Sums of squares for the gap of a 6-state chain with a matrix-product ground state

On an infinite chain with the states |0⟩, |1⟩, |2⟩, |3⟩, |4⟩, |5⟩, Ω has amplitudes ⋯A(s₁)A(s₂)⋯, where
A(0) = [[0,0,0], [0,2,0], [0,0,−2]]
A(1) = [[0,0,0], [2,0,0], [0,−2,0]]
A(2) = [[0,1,0], [0,0,0], [0,0,0]]
A(3) = [[0,0,0], [0,0,0], [1,0,0]]
A(4) = [[0,2,0], [0,0,−1], [0,0,0]]
A(5) = [[0,0,2], [0,0,0], [0,0,0]]
In H = Σhᵢ, each h = P₁ + 2P₂ + 2P₃ + P₄ + 2P₅ + 2P₆ acts on 2 adjacent sites. The P's project on the spans of these vectors:
P₁: |02⟩; |05⟩; |13⟩; |22⟩; |23⟩; |25⟩; |30⟩; |31⟩; |33⟩; |42⟩; |45⟩; |52⟩; |54⟩; |55⟩
P₂: |21⟩ − |53⟩; |00⟩ − |14⟩ − |35⟩; |12⟩ + |21⟩ − |41⟩ + |53⟩; 2|12⟩ − |14⟩ + |35⟩
P₃: |10⟩ + 2|34⟩; 2|32⟩ − |34⟩; |01⟩ + |10⟩ + 4|43⟩
P₄: 2|03⟩ − |11⟩
P₅: |04⟩ + |40⟩ + |51⟩; |04⟩ + |15⟩ − |40⟩ − |51⟩; 2|20⟩ + |51⟩
P₆: 2|24⟩ − |44⟩; 2|44⟩ − |50⟩
Bound the bulk gap Δ.

All bounds are rounded outwards (lower ones down, upper ones up). The percentage after “at least” comes from the printed bounds, and is rounded down.

The entries of A(s₁)A(s₂) give the 2-site states that occur in Ω:
(1,1): 2|21⟩ + 4|41⟩ + 2|53⟩
(1,2): 2|20⟩ + 4|40⟩ − 4|51⟩
(1,3): −|24⟩ − 2|44⟩ − 4|50⟩
(2,1): 4|01⟩ − |43⟩
(2,2): 4|00⟩ + 2|12⟩ + 4|14⟩ + 2|41⟩
(2,3): −2|04⟩ + 4|15⟩ + 2|40⟩
(3,1): −2|03⟩ − 4|11⟩
(3,2): 4|01⟩ − 4|10⟩ + |32⟩ + 2|34⟩
(3,3): 4|00⟩ + 2|14⟩ + 2|35⟩
They span 9 of 36 dimensions. Products of length 2 span all 3×3 matrices and 3 sites have exactly 9 zero-energy states. So on any longer stretch those differ only by their end indices, and Ω is the infinite chain's only one.

The transfer map E(X) = ΣA(s)XA(s)ᵀ is [[0,5,4], [4,4,1], [1,4,4]] on X₁₁,X₂₂,X₃₃, [[0,−2], [−4,−4]] on X₁₂,X₂₃ (likewise transposed) and 0 on X₁₃ (likewise transposed). From x²(x − 9)(x² + 4x − 8)²(x² + x − 3) = 0 its top eigenvalue is λ = 9, with left eigenvector L = diag(21, 41, 25) and right R = diag(1, 1, 1). The next in modulus is −5.46, so the correlation length is 2.00.

One site has density matrix [[264,0,0,0,0,0], [0,264,0,0,0,0], [0,0,21,0,42,0], [0,0,0,25,0,0], [0,0,42,0,125,0], [0,0,0,0,0,84]]/783. A single mode Σₓe^(ikx)(Oₓ − ⟨O⟩)Ω is orthogonal to Ω, so Δ is at most its energy f/S, where f and S are the Fourier sums over all x of ⟨O₀†HOₓ⟩ and of the connected Cₓ = ⟨O₀†Oₓ⟩. Cₓ and S come from unrounded values. The 9 best distinct bounds from the |s⟩⟨t|, with k the best multiple of π/2 or π/3 for each O:
O | ⟨O⟩ | C₀, C₁, C₂ | f | k | S | Δ ≤
|0⟩⟨1| | 0 | 88/261, −400/7047, 0.0459 | 0.563 − 0.0473 cos k | π | 0.676 | 0.903
|0⟩⟨4| | 0 | 125/783, −164/7047, 0.0310 | 0.1797 − 0.01923 cos k | π | 0.3521 | 0.565
|0⟩⟨5| | 0 | 28/261, 0, 0 | 0.111 | 0 | 28/261 | 1.04
|1⟩⟨0| | 0 | 88/261, −400/7047, 0.0459 | 0.261 + 0.0123 cos k | π | 0.676 | 0.368
|1⟩⟨1| | 88/261 | 0.223, −0.0569, 0.0109 | 0.296 − 0.0150 cos k | π | 0.368 | 0.846
|1⟩⟨2| | 0 | 7/261, 0, 0 | 0.0202 | 0 | 7/261 | 0.754
|1⟩⟨3| | 0 | 25/783, 0, 0.00315 | 0.0370 | π | 0.0457 | 0.810
|1⟩⟨4| | 0 | 125/783, 328/7047, 0 | 0.1142 + 0.01224 cos k | 0 | 0.2527 | 0.501
|1⟩⟨5| | 0 | 28/261, 0, 0 | 0.0801 | 0 | 28/261 | 0.747
Optimizing a plane wave of one tensor B that replaces the A's on 1, 2 sites (45, 270 parameters, 0.2 s) gives Δ ≤ 0.0631, 0.0539 at k = π.

Lower bounds. Let εₘ be the least nonzero level of m consecutive terms with open ends. Terms more than 1 apart commute, so their products are ≥ 0, and ‖h‖ ≤ 2. Squaring the block and adding its translates, as Knabe did, then gives Δ ≥ (mεₘ − 2)/(m − 1), which no length below makes positive. More flexibly, a semidefinite program makes Σᵢⱼhᵢhⱼ/(m − |i − j|) − γΣhᵢ/m + Y⊗1 − 1⊗Y ≥ 0 on the block, where Y acts on the excited states of m − 1 terms, within each class of strings that they connect. Over all translates Y cancels and only distant products are missing, so H² ≥ γH and Δ ≥ γ.
m | largest matrix | εₘ ≥ | unknowns in Y | γ | seconds
2 | 35 | 0.1075 | 40 | fails (≈ −0.73) | 0.1
3 | 173 | 0.1017 | 2064 | fails (≈ −0.013) | 8

So Δ ≤ 0.0539, and none of these lower bounds is positive. The level ε₃ exceeds Δ by at least 88%. A ring of 5 sites has gap 0.117 (uncertified), but these bounds are for the infinite chain.